Raising a 2-RDM bound without knowing the answer: the valence electrons of CN⁺ at 2.55 Å

CN⁺, with its nuclei 2.55 Å apart along z. We keep 8 electrons in 8 localized ROHF/cc-pVTZ orbitals of the triplet, and freeze the other 4. Filled in the mean field: 1 = s(N), 2 = s(C), 3 = px(N). Half filled: 4 = py(C), 5 = pz(N). Empty: 6 = px(C), 7 = pz(C), 8 = py(N).

H = Σ h_pq E_pq + ½ Σ (pq|rs)(E_pq E_rs − δ_qr E_ps), where E_pq = a_p†a_q + b_p†b_q, and a and b annihilate up and down electrons. Our bounds are for this finite model, defined by these rounded integrals, with h_pq = h_qp, (pq|rs) = (qp|rs) = (rs|pq) and all others zero. Repulsion integrals under 5 were replaced by their mean field. All energies are in millihartree.
h11 = −4285, h22 = −3355, h33 = −3743, h44 = −3019, h55 = −3768, h66 = −2972, h77 = −3108, h88 = −3815, h12 = −23, h15 = 70, h17 = 108, h25 = 79, h27 = −172, h36 = 82, h48 = −19, h57 = −200
(11|11) = 690, (11|22) = 212, (11|33) = 659, (11|44) = 208, (11|55) = 637, (11|66) = 211, (11|77) = 263, (11|88) = 681, (22|22) = 611, (22|33) = 206, (22|44) = 611, (22|55) = 237, (22|66) = 585, (22|77) = 567, (22|88) = 203, (33|33) = 678, (33|44) = 202, (33|55) = 592, (33|66) = 206, (33|77) = 251, (33|88) = 633, (44|44) = 660, (44|55) = 231, (44|66) = 566, (44|77) = 549, (44|88) = 200, (55|55) = 642, (55|66) = 232, (55|77) = 286, (55|88) = 613, (66|66) = 604, (66|77) = 527, (66|88) = 202, (77|77) = 573, (77|88) = 251, (88|88) = 729
(13|13) = 134, (15|15) = 129, (17|17) = 15, (18|18) = 137, (24|24) = 127, (25|25) = 11, (26|26) = 120, (27|27) = 113, (35|35) = 32, (36|36) = 7, (38|38) = 36, (46|46) = 32, (47|47) = 31, (57|57) = 57, (58|58) = 34, (67|67) = 29
(11|17) = −41, (11|25) = −28, (11|27) = 31, (11|36) = −44, (11|48) = 10, (11|57) = 121, (22|15) = −37, (22|17) = 12, (22|25) = 23, (22|27) = 6, (22|36) = 29, (22|48) = −12, (22|57) = −87, (33|15) = 13, (33|17) = −36, (33|25) = −25, (33|27) = 29, (33|36) = −47, (33|48) = 9, (33|57) = 110, (44|15) = −35, (44|17) = 11, (44|25) = 24, (44|27) = 8, (44|36) = 28, (44|48) = −14, (44|57) = −83, (55|15) = 22, (55|17) = −26, (55|25) = −26, (55|27) = 31, (55|36) = −36, (55|48) = 8, (55|57) = 113, (66|15) = −34, (66|17) = 10, (66|25) = 22, (66|27) = 7, (66|36) = 30, (66|48) = −11, (66|57) = −77, (77|15) = −40, (77|17) = 7, (77|25) = 15, (77|27) = 11, (77|36) = 21, (77|48) = −9, (77|57) = −73, (88|15) = 17, (88|17) = −37, (88|25) = −26, (88|27) = 28, (88|36) = −43, (88|48) = 10, (88|57) = 117
(12|15) = −6, (12|27) = 7, (13|16) = −13, (13|26) = 6, (13|35) = 7, (13|37) = −10, (15|17) = 34, (15|27) = −10, (15|36) = −6, (15|57) = 12, (17|57) = −13, (18|24) = 6, (18|58) = 10, (18|78) = −10, (23|26) = 9, (24|45) = 9, (25|27) = −30, (25|57) = −11, (26|56) = 8, (27|57) = 7, (35|37) = 9, (36|57) = −17, (45|47) = −7, (48|57) = 5, (56|67) = −7, (58|78) = 9

We want a good lower bound on the energy E of the lowest triplet, and will compare with a trial state only at the end. The variational 2-RDM (two-electron reduced density matrix) lower bound, or bootstrap, is a semidefinite program. Its unknowns are the one- and two-body moments (expectation values), and it minimizes ⟨H⟩ under conditions that the true state meets. The moments that it finds, the minimizer, need not be those of any state. They can be taken real, and averaged over spin rotations and the changes of orbitals' signs that leave H unchanged. For an open shell, averaging over rotations makes the program smaller but the bound weaker. We start with the sum rules ⟨N⟩ = 8, ⟨E_pq N⟩ = 8⟨E_pq⟩ and ⟨S²⟩ = 2, and with ⟨O†O⟩ ≥ 0 for every O that removes two electrons (the P condition), adds two (Q) or moves one (G). At each step we try further conditions, going on to larger ones, up to a limit, if none gains much. We shortlist them by their results, and from that list keep the cheapest that gains at least half as much as the best.

For orbital 1, say, α1 = a1†a1, β1 = b1†b1, α1′ = 1 − α1, n1 = E11, m1 = 2 − n1, q1 = n1 − 1, S1 is its spin, and s1 and d1 project on single and double occupation. Numbers are computed in floating point unless they are called proved. Proved bounds are rounded outwards. Unproved energies and gains can be off by 1 in their last digit, as we round them so that they add up. Working uses the printed numbers, an expectation value given without working uses the unrounded moments, and a 0 may be a small number rounded.

Step 1. P, Q and G give −18859.957. We show a few of the moments, rounded, in units of 10⁻⁴.
moment | meaning | minimizer
q4 | excess electrons in py(C) | −6011
n7 | electrons in pz(C) | 4742
n6 | electrons in px(C) | 4232
q4n7 | excess electrons in py(C) times electrons in pz(C) | −3166
q4n6 | excess electrons in py(C) times electrons in px(C) | −3101
m2n6 | holes in s(C) times electrons in px(C) | 2142
S7·S8 | spin correlation of pz(C) and py(N) | −2610
S5·S7 | spin correlation of pz(N) and pz(C) | −2337
S3·S8 | spin correlation of px(N) and py(N) | 2180
E42² | a pair from s(C) to py(C) | −3042
E75E36 | electrons from pz(N) to pz(C) and from px(C) to px(N) | −2986
E73E65 | electrons from px(N) to pz(C) and from pz(N) to px(C) | −2844

Erdahl's T1 condition is ⟨O†O + OO†⟩ ≥ 0 for any sum O of products of three annihilators. The three-body terms cancel. T2 is like T1, but for products of a creator followed by two annihilators. The negative eigenvalues of the whole T1 matrix, over spin orbitals, add up to −25278 in those units, with most weight on products of the orbitals 246 (6%), 247 (5%), 257 (5%) and 278 (4%). Those of T2 add up to −96416, led by 7†78 (3%), 7†57 (3%), 7†37 (3%) and 2†25 (2%).

To find the numbered tests, we scan thousands of simple inequalities at the minimizer, and pick a few that it breaks, favouring short ones with a large estimated gain.

(1) X = β2′ + β4 − α2′ takes integer values, so X(X − 1) ≥ 0.
⟨½X(X − 1)⟩ = ⟨α2′ − α2′β2′ − α2′β4 + β2′β4⟩ = 966 − 907 − 719 + 527 = −133, which is impossible.

(2) W = S2·S3 − 3 S2·S4 vanishes unless s(C) has an unpaired electron. If only orbital 3 has one too, W ≥ −¾, and if only 4 has, W ≥ −¾. If both have, W is −½ in the quartet and ½ ± ½√13 in the doublets. So, rounding down, W ≥ −(11/8) s2.
⟨(11/8) s2 + S2·S3 − 3 S2·S4⟩ = (11/8)(119) + (−299) − 3(288) ≈ −999, which is impossible.

(3) X = q3 + n6, the electrons in px(N) and px(C) less 1, takes integer values, so X² ≥ X.
⟨X⟩ = ⟨q3 + n6⟩ = −706 + 4232 = 3526
⟨X²⟩ = ⟨1 + n6 − s3 + 2 d6 + 2 q3n6⟩ = 10000 + 4232 − 9173 + 2(239) + 2(−1552) = 2433
⟨½X(X − 1)⟩ = ½(2433) − ½(3526) = −546.5, which is impossible.

T2′ extends T2 by letting each of its two squares add its own single annihilators, on any of the same orbitals, to O. Braces limit O to some orbitals. Three sets in braces give the orbitals for each of O's three factors. Doublet or quartet limits O to that spin. We can ask that a few orbitals have a positive reduced density matrix, with only the electron numbers and spins that the other orbitals can complete. Its higher moments are new unknowns, shared with any other condition on those orbitals.
A condition's cost is its number of Lagrange multipliers: one for an equation or inequality, and r(r + 1)/2 for each spin block with r rows, which makes 6304 for P, Q and G. Its least eigenvalue is that of its matrix at the current minimizer, in the moments' units, with a row for each distinct product of operators. Its gain is the rise in the bound when we add it and solve again. A density matrix has a row for each allowed state. Higher moments are chosen to make the least eigenvalue as large as possible, even where kept conditions share them.
To search for good orbitals for a type of condition, we estimate the gains of many choices, solve with up to three of the most promising, and list the best. Other candidates may just take the orbitals of a numbered test. In all we solve with 16 conditions, and list 11.
condition | cost | least eigenvalue | gain
(2) alone | 1 | – | 1.919
(1) alone | 1 | – | 1.017
density matrix of {3,6} | 15 | −68 | 0.304
density matrix of {2,4} | 15 | −129 | 2.125
(3) for every choice of orbitals | 28 | – | 0.503
T2′ on {2,4} | 81 | −378 | 1.635
density matrix of {2,3,4} | 105 | −32 | 2.490
T2 on {2,4,6} | 423 | −363 | 4.963
quartet T2 on {2,5,7}†{2,5,7,8}{3,5,7,8} | 465 | −570 | 2.843
T1 on {2}{5,6,7,8}{3,4,6,7,8} | 601 | −434 | 4.933
quartet T1 on {2,3,4,5,6,7,8} | 630 | −199 | 0.570
We keep the density matrix of {2,3,4}, and the bound rises to −18857.467.

Step 2. The unit is now 10⁻³. From here on we mostly pick moments that have changed a lot, or that a test below depends on.
moment | meaning | last minimizer | minimizer
q4 | excess electrons in py(C) | −601 | −754
s4 | py(C) singly occupied | 343 | 159
S2·S6 | spin correlation of s(C) and px(C) | 23 | 34
S5·S7 | spin correlation of pz(N) and pz(C) | −234 | −258
E75 | an electron from pz(N) to pz(C) | −247 | −268

The negative eigenvalues of T1 add up to −2133, led by 246 (7%), 257 (5%), 247 (4%) and 368 (4%). Those of T2 add up to −8160, led by 7†78 (3%), 7†57 (3%), 7†37 (2%) and 2†25 (2%).

(4) The spin of px(C) can couple to s(C) only while that holds one electron, and S2·S6 is −¾ in a singlet and ¼ in a triplet. So S2·S6 ≤ ¼ s2.
⟨¼ s2 − S2·S6⟩ = ¼(14) − 34 = −30.5, which is impossible.

(5) The spin of pz(C) can't pair fully with px(N), pz(N) and py(N) at once. They have spin j ≤ 3/2, and its product with a spin ½ is at least −(j + 1)/2. So S7·(S3 + S5 + S8) ≥ −(5/4) s7.
⟨(5/4) s7 + S3·S7 + S5·S7 + S7·S8⟩ = (5/4)(441) + (−177) + (−258) + (−284) ≈ −168, which is impossible.

We solve with 13 conditions, and list 9.
condition | cost | least eigenvalue | gain
(4) alone | 1 | – | 3.417
(5) alone | 1 | – | 0.484
T2 on {2,6} | 39 | −42 | 3.192
(4) for every choice of orbitals | 56 | – | 7.047
T1 on {2}{6,8}{3,4,6} | 81 | −42 | 3.853
T2′ on {2,6} | 81 | −44 | 3.197
T2 on {2,4,6} | 423 | −42 | 3.196
quartet T1 on {2,3,4,5,6,7,8} | 630 | −17 | 0.554
quartet T2 on {2,3,5,7}†{2,5,7,8}{3,5,7,8} | 820 | −72 | 2.704
We keep (4) for every choice of orbitals, and the bound rises to −18850.420.

Step 3.
moment | meaning | last minimizer | minimizer
m2 | holes in s(C) | 185 | 138
n6 | electrons in px(C) | 518 | 405
s4 | py(C) singly occupied | 159 | 293
E63E75 | electrons from px(N) to px(C) and from pz(N) to pz(C) | 271 | 295
E75E36 | electrons from pz(N) to pz(C) and from px(C) to px(N) | −365 | −316

The negative eigenvalues of T1 add up to −2038, led by 246 (8%), 247 (5%), 257 (3%) and 368 (3%). Those of T2 add up to −7495, led by 7†78 (3%), 7†57 (3%), 7†37 (2%) and 2†25 (2%).

(6) This tests the spins and occupations of s(C), py(C) and px(C) with the T1 operators u = a2a4b6 and v = a2b4a6, writing (u,v) for ⟨u†v + vu†⟩.
(u,u) = ⟨α2α4β6 + α2′α4′β6′⟩ = ⟨α2′ − α2′α4 − α2′β6 + α4β6⟩ = 69 − 47 − 37 + 13 = −2, which is already impossible
(v,v) = ⟨α2β4α6 + α2′β4′α6′⟩ = ⟨α2′ − α2′β4 − α2′α6 + β4α6⟩ = 69 − 49 − 36 + 13 = −3, which is already impossible
(u,v) = ⟨−a4†b6†b4a6⟩ = 13
For O = u − v, (O,O) = −2 + (−3) − 2(13) = −31, which is impossible.

We solve with 18 conditions, and list 11.
condition | cost | least eigenvalue | gain
T2 on {1,7} | 39 | −3.9 | 0.346
T1 on {2}{6,8}{3,4,6} | 81 | −22 | 0.887
(6) for every choice of orbitals | 168 | – | 1.178
quartet T2 on {1,2}†{1,3,5,7}{2,3,5,7} | 210 | −11 | 1.143
T2′ on {2,5,7} | 606 | −25 | 1.173
quartet T1 on {2,3,4,5,6,7,8} | 630 | −24 | 0.796
T1 on {5,6}{2,3,4,5}{2,4,5,7} | 997 | −30 | 2.224
quartet T1 | 1596 | −26 | 1.289
density matrices of {1,2,5,7} and {2,4,5,7} | 1886 | −0.77 | 8.606
T2′ on {2,7}†{2,5,7}{1,3,5,6,7} | 2380 | −30 | 1.945
T1 on {2,3,4,5,6,7} | 2695 | −40 | 3.888
We keep the density matrices of {1,2,5,7} and {2,4,5,7}, and the bound rises to −18841.814.

Step 4.
moment | meaning | last minimizer | minimizer
d7 | pz(C) doubly occupied | 31 | 32
s4 | py(C) singly occupied | 293 | 187
S4·S5 | spin correlation of py(C) and pz(N) | −74 | 21
S5·S7 | spin correlation of pz(N) and pz(C) | −233 | −282
E75 | an electron from pz(N) to pz(C) | −245 | −250

The negative eigenvalues of T1 add up to −1390, led by 246 (10%), 368 (6%), 358 (5%) and 378 (5%). Those of T2 add up to −6409, led by 7†78 (4%), 7†57 (4%), 7†37 (3%) and 6†38 (2%).

(7) The spin of pz(C) can't pair fully with pz(N) and py(N) at once. They have spin j ≤ 1. So S7·(S5 + S8) ≥ −s7.
⟨s7 + S5·S7 + S7·S8⟩ = 434 + (−282) + (−263) = −111, which is impossible.

The stability condition is ⟨[O†, [H, O]]⟩ ≥ 0 for every combination O of the E_pq, which keeps N and S and so can't lower the energy.
We solve with 19 conditions, and list 12. From a long list like this one we also drop some at random, but never the best of all.
condition | cost | least eigenvalue | gain
(7) alone | 1 | – | 0.407
(7) for every choice of orbitals | 168 | – | 0.517
quartet T1 | 1596 | −21 | 0.620
stability condition | 2080 | – | 0.000
T2 on {3,4,6,8} | 2380 | −82 | 1.564
T2′ on {3,5,6,7} | 2928 | −78 | 1.984
T1 on {1,3,4,5,6,7,8} | 6958 | −49 | 3.443
T2′ on {3,4,5,6,7}†{3,5,7}{2,3,5,7,8} | 8175 | −72 | 3.889
T2′ on {3,5,6,7,8} | 10455 | −104 | 4.453
all of T1 | 15792 | −54 | 6.660
T2 on {2,3,4,5,6,7}†{2,3,5,8}{2,3,5,6,7,8} | 22098 | −73 | 7.209
quartet T2 | 25200 | −73 | 4.923
We keep T2′ on {3,4,5,6,7}†{3,5,7}{2,3,5,7,8}, and the bound rises to −18837.925.

Step 5.
moment | meaning | last minimizer | minimizer
q8 | excess electrons in py(N) | −37 | −47
m1q8 | holes in s(N) times excess electrons in py(N) | 10 | 8
S6·S8 | spin correlation of px(C) and py(N) | 32 | −106
S7·S8 | spin correlation of pz(C) and py(N) | −263 | −172
E35E76 | electrons from pz(N) to px(N) and from px(C) to pz(C) | 133 | 59

The negative eigenvalues of T2 add up to −2612, led by 2†26 (5%), 2†25 (4%), 2†24 (3%) and 2†23 (3%).

(8) X = α8 + β8 − β1′ takes integer values, so X(X − 1) ≥ 0.
⟨½X(X − 1)⟩ = ⟨β1′ − β1′α8 − β1′β8 + α8β8⟩ = 12 − 8 − 8 + 1 = −3, which is impossible.

condition | cost | least eigenvalue | gain
(8) alone | 1 | – | 0.050
density matrix of {1,8} | 15 | −0.71 | 0.050
quartet T2 on {1,2,5,6,7}†{1,3,4,5,6,7}{2,3,4,5,6,7} | 5565 | −21 | 1.482
T2′ on {1,2,3,5,6} | 10455 | −30 | 2.490
T2 on {2,3,4,5,6,7}†{2,3,5,8}{2,3,5,6,7,8} | 22098 | −29 | 3.413
T2 on {2,3,4,5,6,8} | 27531 | −47 | 2.981
We keep T2′ on {1,2,3,5,6}, and the bound rises to −18835.435.

Step 6. The unit is now 10⁻⁴.
moment | meaning | last minimizer | minimizer
n6 | electrons in px(C) | 5173 | 4291
q3 | excess electrons in px(N) | −563 | −641
q8 | excess electrons in py(N) | −473 | −544
s4 | py(C) singly occupied | 1811 | 2543
E62² | a pair from s(C) to px(C) | −1865 | −2114

The negative eigenvalues of T1 add up to −4489, led by 246 (25%), 238 (7%), 288 (7%) and 244 (5%). Those of T2 add up to −21297, led by 2†24 (4%), 7†57 (3%), 7†37 (3%) and 2†28 (3%).

(9) This tests the amplitude for moving a pair from px(N) to py(N) with the T1 operators u = a1a8b8 and v = a1a3b3.
(u,u) = ⟨α1α8β8 + α1′α8′β8′⟩ = ⟨α1′ − α1′α8 − α1′β8 + α8β8⟩ = 115 − 79 − 84 + 15 = −33, which is already impossible
(v,v) = ⟨α1α3β3 + α1′α3′β3′⟩ = ⟨α1′ − α1′α3 − α1′β3 + α3β3⟩ = 115 − 75 − 76 + 73 = 37
(u,v) = ⟨a8†b8†b3a3⟩ = −21
For O = 2u + v, (O,O) = 4(−33) + 37 + 4(−21) = −179, which is impossible.

condition | cost | least eigenvalue | gain
(9) with any coefficients | 3 | −38 | 0.126
T1 on {1,3,8} | 37 | −38 | 0.127
quartet T1 | 1596 | −163 | 0.346
all of T1 | 15792 | −234 | 3.458
T2 on {3,4,5,6,7,8} | 27531 | −473 | 2.139
We keep all of T1, and the bound rises to −18831.977.

Step 7.
moment | meaning | last minimizer | minimizer
s3 | px(N) singly occupied | 9213 | 9275
q3q8 | excess electrons in px(N) times excess electrons in py(N) | −109 | −199
S3·S4 | spin correlation of px(N) and py(C) | 193 | 28
S6·S8 | spin correlation of px(C) and py(N) | −1115 | −771
E72² | a pair from s(C) to pz(C) | −1417 | −1596

The whole T1 matrix has hardly any negative part. The negative eigenvalues of T2 add up to −9588, led by 7†57 (7%), 7†37 (6%), 7†78 (5%) and 2†24 (3%).

(10) X = α3 + β3 + α8 + β8 − β1′ − 1 takes integer values, so X(X − 1) ≥ 0.
⟨½X(X − 1)⟩ = ⟨1 + 2 β1′ − α3 − β3 − α8 − β8 − β1′α3 − β1′β3 − β1′α8 − β1′β8 + α3β3 + α3α8 + β3α8 + α3β8 + β3β8 + α8β8⟩ = 10000 + 2(86) − 4718 − 4718 − 4712 − 4712 − 52 − 52 − 61 − 57 + 81 + 2867 + 1464 + 1464 + 2867 + 41 = −126, which is impossible.

condition | cost | least eigenvalue | gain
density matrix of {1,3,8} | 105 | −4.0 | 0.070
(10) for every choice of orbitals | 168 | – | 0.070
quartet T1 | 1596 | 11 | 0.000
stability condition | 2080 | – | 0.000
quartet T2 | 25200 | −227 | 1.120
T2 on {1,2,3,5,7,8} | 27531 | −42 | 1.029
T2 on {3,4,5,6,7,8} | 27531 | −310 | 1.329
We keep quartet T2, and the bound rises to −18830.857.

We stop here, as the conditions' gains have become small next to their total so far.

How much is still missing? The bound has risen by 29.100, while the sum of T2's negative eigenvalues, in units of 10⁻³, has gone from −9642 to −506. But that sum can't see what T2 itself misses, so a small one doesn't mean a small gap. To know, we need an upper bound.
A configuration lists the number of electrons in each orbital. The upper bound comes from a trial state, here the lowest triplet eigenvector, at −18801.363. Its main configurations, with their weights rounded down, are 22111001 94.7%, 20111201 2.1%, 20111021 1.7%, 22121000 0.41%, 22110011 0.18%, 20112011 0.15%. So the gap was 58.594 and is now 29.494, with 50% of it closed.

These seven additions cost 61669. Leaving out each addition in turn would lose 0.048, 0.027, 3.417, 1.160, 0.716, 2.992 and 1.120. For comparison, P, Q and G would leave 44.441 with all of T1 at a cost of 15792, or 24.575 with all of T2′ at a cost of 164856.

For the member of the multiplet with Sz = S, which S₊ annihilates, instead of the average over rotations, P, Q and G alone would cost 18200 and leave an energy gap of 45.804.

For the conditions that we kept, the Lagrange multipliers write H as a constant plus terms with nonnegative expectation values (a sum-of-squares certificate, too long to print). Rounding them and the trial state, checking in exact arithmetic and rounding the result outwards proves −18830.858 ≤ E ≤ −18801.363.
Evaluating the certificate in the trial state shows where the remaining gap is, rounded so as to add up: 0.299 in P, 2.314 in Q, 15.621 in G, 0.027 in the density matrix of {2,3,4}, 0.013 in (4) for every choice of orbitals, 1.855 in the density matrices of {1,2,5,7} and {2,4,5,7}, 1.856 in T2′ on {3,4,5,6,7}†{3,5,7}{2,3,5,7,8}, 0.534 in T2′ on {1,2,3,5,6}, 3.992 in all of T1 and 2.983 in quartet T2.